A two-dimensional electron and a repulsive charge in a magnetic field: moment bounds

In effective atomic units H = ½(p + A)² + 1/r in the continuum plane, with A_φ = 2r and no spin. Enclose E, the lowest level that goes as e^(imφ) with m = −2.

Bounds are rounded outwards (lower ones down, upper ones up). Gaps and percentages come from the printed numbers.

The radial potential is 2/r² + 1/r − 4 + 2r². Without the charge, the lowest radial function is g = r² exp(−r²), at 2. Write E = 2 − b. Then b < 0, and g as a trial gives b ≥ −0.940 > −2.

The true radial function ψ is positive, so μⱼ = ∫rʲgψ dr are moments of a positive measure. Testing the equation against rʲg gives (b + 2j)μⱼ₊₁ = −μⱼ + ½j(j + 4)μⱼ₋₁. From μ₀ = 1,
  μ₁ = −1/b
  μ₂ = (−μ₁ + (5/2)μ₀)/(b + 2) = (2 + 5b)/[2b(2 + b)]
  μ₃ = (−μ₂ + 6μ₁)/(b + 4) = (−26 − 17b)/[2b(2 + b)(4 + b)]
  μ₄ = (−μ₃ + (21/2)μ₂)/(b + 6) = (220 + 496b + 105b²)/[4b(2 + b)(4 + b)(6 + b)]
  μ₅ = (−μ₄ + 16μ₃)/(b + 8) = (−5212 − 4592b − 649b²)/[4b(2 + b)(4 + b)(6 + b)(8 + b)]
  μ₆ = (−μ₅ + (45/2)μ₄)/(b + 10) = (89624 + 197644b + 61418b² + 4725b³)/[8b(2 + b)(4 + b)(6 + b)(8 + b)(10 + b)]

So every Hankel determinant of the moments is positive. Each is cleared of positive factors here, and solved within the interval left so far.
  μ₀μ₂ − μ₁²: −4 + 5b² > 0, so b ≤ −0.89442.
  μ₁μ₃ − μ₂²: 88 + 36b − 86b² − 25b³ > 0, so b ≥ −0.93189.
  3×3, from μ₀ to μ₄: −544 + 752b + 2512b² − 24b³ − 1986b⁴ − 873b⁵ − 100b⁶ > 0, so b ≤ −0.91793.
  3×3, from μ₁ to μ₅: 544832 + 937600b + 90384b² − 760736b³ − 688596b⁴ − 250440b⁵ − 40285b⁶ − 2350b⁷ > 0, so b ≥ −0.91898.
  4×4, from μ₀ to μ₆: 396583936 + 1254626304b + 516356864b² − 2080861696b³ − 2565153664b⁴ − 259336320b⁵ + 1290693088b⁶ + 1045553408b⁷ + 397288852b⁸ + 86095764b⁹ + 10852503b¹⁰ + 739350b¹¹ + 21000b¹² > 0, so b ≤ −0.91855.

To illustrate, take b a little off the final result. At b = −0.93, μ₁ to μ₅ are 1.07527, 1.33152, 1.66778, 2.42864 and 3.43081, and the matrix from μ₁ has pivots 1.08, 0.0189 and −6.1. At b = −0.91, μ₁ to μ₄ are 1.09890, 1.28541, 1.71780 and 2.31415, and the matrix from μ₀ has pivots 1.00, 0.0778 and −0.54. So both are excluded.

Exact root isolation continues this, with abs(b) taken at the last upper bound:
last moment | degree in b | b ≥ | b ≤ | gap/abs(b) | seconds
μ₂ | 2 | −0.940 | −0.894 | 0.050 | <0.001
μ₃ | 3 | −0.932 | −0.894 | 0.041 | 0.001
μ₄ | 6 | −0.932 | −0.917 | 0.016 | 0.002
μ₅ | 7 | −0.9190 | −0.9179 | 0.0012 | 0.003
μ₆ | 12 | −0.91898 | −0.91855 | 4.7e-4 | 0.006
μ₇ | 14 | −0.918599 | −0.918556 | 4.7e-5 | 0.008
μ₈ | 20 | −0.918599 | −0.918581 | 2.0e-5 | 0.01
μ₉ | 22 | −0.9185835 | −0.9185814 | 2.3e-6 | 0.02
μ₁₀ | 30 | −0.91858348 | −0.91858268 | 8.7e-7 | 0.03
So 2.91858268 ≤ E ≤ 2.91858348. First-order theory gives b ≈ −√2·Γ(5/2)/Γ(3) ≈ −0.9400, which overstates the repulsion by 2.3%.